Ground-state bootstrap of a soft mode with three components

On the whole of ℝ³, with ħ = 1, H = ½(p_x² + p_y² + p_z²) + V and
  V = 0.25(x² + y² + z²) − (x² + y² + z²)² + 0.5(x²y² + x²z² + y²z²) + 0.5(x² + y² + z²)³ + (xy + yz + xz) + 0.25xy.
Bound the ground energy E₀ on both sides.

Bounds, including derived ones, are rounded outwards (lower ones down, upper ones up). Widths and growth factors come from the printed numbers.

Expanded, V = 0.5x⁶ + 1.5x⁴y² + 1.5x⁴z² + 1.5x²y⁴ + 3x²y²z² + 1.5x²z⁴ + 0.5y⁶ + 1.5y⁴z² + 1.5y²z⁴ + 0.5z⁶ − x⁴ − 1.5x²y² − 1.5x²z² − y⁴ − 1.5y²z² − z⁴ + 0.25x² + 1.25xy + xz + 0.25y² + yz + 0.25z². The ground state is invariant under (x, y, z) → (−x, −y, −z) and (x, y) → (y, x). The partial derivatives of V are
  V_x = 3x⁵ + 6x³y² + 6x³z² + 3xy⁴ + 6xy²z² + 3xz⁴ − 4x³ − 3xy² − 3xz² + 0.5x + 1.25y + z
  V_y = 3x⁴y + 6x²y³ + 6x²yz² + 3y⁵ + 6y³z² + 3yz⁴ − 3x²y − 4y³ − 3yz² + 1.25x + 0.5y + z
  V_z = 3x⁴z + 6x²y²z + 6x²z³ + 3y⁴z + 6y²z³ + 3z⁵ − 3x²z − 3y²z − 4z³ + x + y + 0.5z
Stationarity, ⟨[H, O]⟩ = 0, gives
  O = xp_x: ⟨p_x²⟩ = 3⟨x⁶⟩ + 6⟨x⁴y²⟩ + 6⟨x⁴z²⟩ + 3⟨x²y⁴⟩ + 6⟨x²y²z²⟩ + 3⟨x²z⁴⟩ − 4⟨x⁴⟩ − 3⟨x²y²⟩ − 3⟨x²z²⟩ + 0.5⟨x²⟩ + 1.25⟨xy⟩ + ⟨xz⟩
  O = zp_z: ⟨p_z²⟩ = 3⟨x⁴z²⟩ + 6⟨x²y²z²⟩ + 6⟨x²z⁴⟩ + 3⟨y⁴z²⟩ + 6⟨y²z⁴⟩ + 3⟨z⁶⟩ − 3⟨x²z²⟩ − 3⟨y²z²⟩ − 4⟨z⁴⟩ + ⟨xz⟩ + ⟨yz⟩ + 0.5⟨z²⟩
  O = xp_z − zp_x: ⟨x³z⟩ − ⟨xz³⟩ + ⟨x²⟩ + ⟨xy⟩ − 1.25⟨yz⟩ − ⟨z²⟩ = 0
  O = yp_z − zp_y: ⟨y³z⟩ − ⟨yz³⟩ + ⟨xy⟩ − 1.25⟨xz⟩ + ⟨y²⟩ − ⟨z²⟩ = 0
So E₀ = ⟨ε⟩, with ε = 2x⁶ + 6x⁴y² + 6x⁴z² + 6x²y⁴ + 12x²y²z² + 6x²z⁴ + 2y⁶ + 6y⁴z² + 6y²z⁴ + 2z⁶ − 3x⁴ − 4.5x²y² − 4.5x²z² − 3y⁴ − 4.5y²z² − 3z⁴ + 0.5x² + 2.5xy + 2xz + 0.5y² + 2yz + 0.5z².

Every state has ⟨O†O⟩ ≥ 0, and the ground state also has ⟨O†[H, O]⟩ ≥ 0, as O cannot lower its energy.

Give weight 1 to x, y and z and weight 3 to each momentum. Both conditions, for all O up to a total weight, and stationarity, for products of two such O, form a semidefinite program in the moments. Its least and greatest ⟨H⟩ bound E₀, and its duals are checked exactly. The width between the bounds is relative to the zero-point energy, E₀ − min V ≈ 2.27.

constraints | free moments | lower | upper | width | seconds
⟨V⟩ with position moments only | 29 | −0.8708 | none | — | 0.04
weight 3, without ⟨O†[H, O]⟩ ≥ 0 | 28 | 1.19 | none | — | 0.07
weight 3 (23 operators) | 37 | 1.19 | 2.38 | 0.52 | 0.1
weight 4 (47 operators) | 88 | 1.29 | 1.56 | 0.12 | 0.8
weight 5 (86 operators) | 165 | 1.3963 | 1.419 | 0.010 | 5
weight 6 (150 operators) | 269 | 1.39995 | 1.40081 | 3.8×10⁻⁴ | 32

Trial states give E₀ ≤ 1.55 (Hartree product) and E₀ ≤ 1.40019 (24 oscillator states a variable). The bootstrap's upper bound passes the first at weight 5.

With constraints left out at weight 4, each bound's distance from the opposite end of the best interval, [1.39995, 1.40019], grows by the factor in brackets:

restriction | lower | upper
no O above weight 3 mixes variables | 1.19 (×1.9) | 2.38 (×6.1)
no O above weight 3 mixes three variables | 1.29 (×1.0) | 1.58 (×1.1)
⟨O†O⟩ only without momenta | −0.70 (×19) | 2.51 (×6.9)
no O of weight 4 acts on x or y | 1.19 (×1.9) | 2.38 (×6.1)
no O of weight 4 acts on z | 1.19 (×1.9) | 2.38 (×6.1)

The same constraints bound other means. The further columns are uncertified.

mean of | certified at weight 4 | a loose optimum at weight 3, without ⟨O†[H, O]⟩ ≥ 0 | Hartree product state
x² | [0.290, 0.345] | 0.33 | 0.30
z² | [0.280, 0.345] | 0.32 | 0.30
xy | [−0.080, −0.027] | −0.042 | 0 within 10⁻⁴
yz | [−0.053, −0.022] | −0.033 | 0 within 10⁻⁴
x⁴ | [0.249, 0.330] | 0.33 | 0.23
p_x² | [0.82, 0.98] | 0.80 | 0.88

The covariance of x and y is in [−0.080, −0.027], so they are anticorrelated. The variance of x is at least 0.29, so the dipole sum rule makes its polarizability at least 4 × 0.29² ≥ 0.336. The harmonic approximation min V + ½Σω, with min V ≈ −0.871 and ω ≈ 0.27, 1.73, 3.53, gives 1.894, which is provably too high.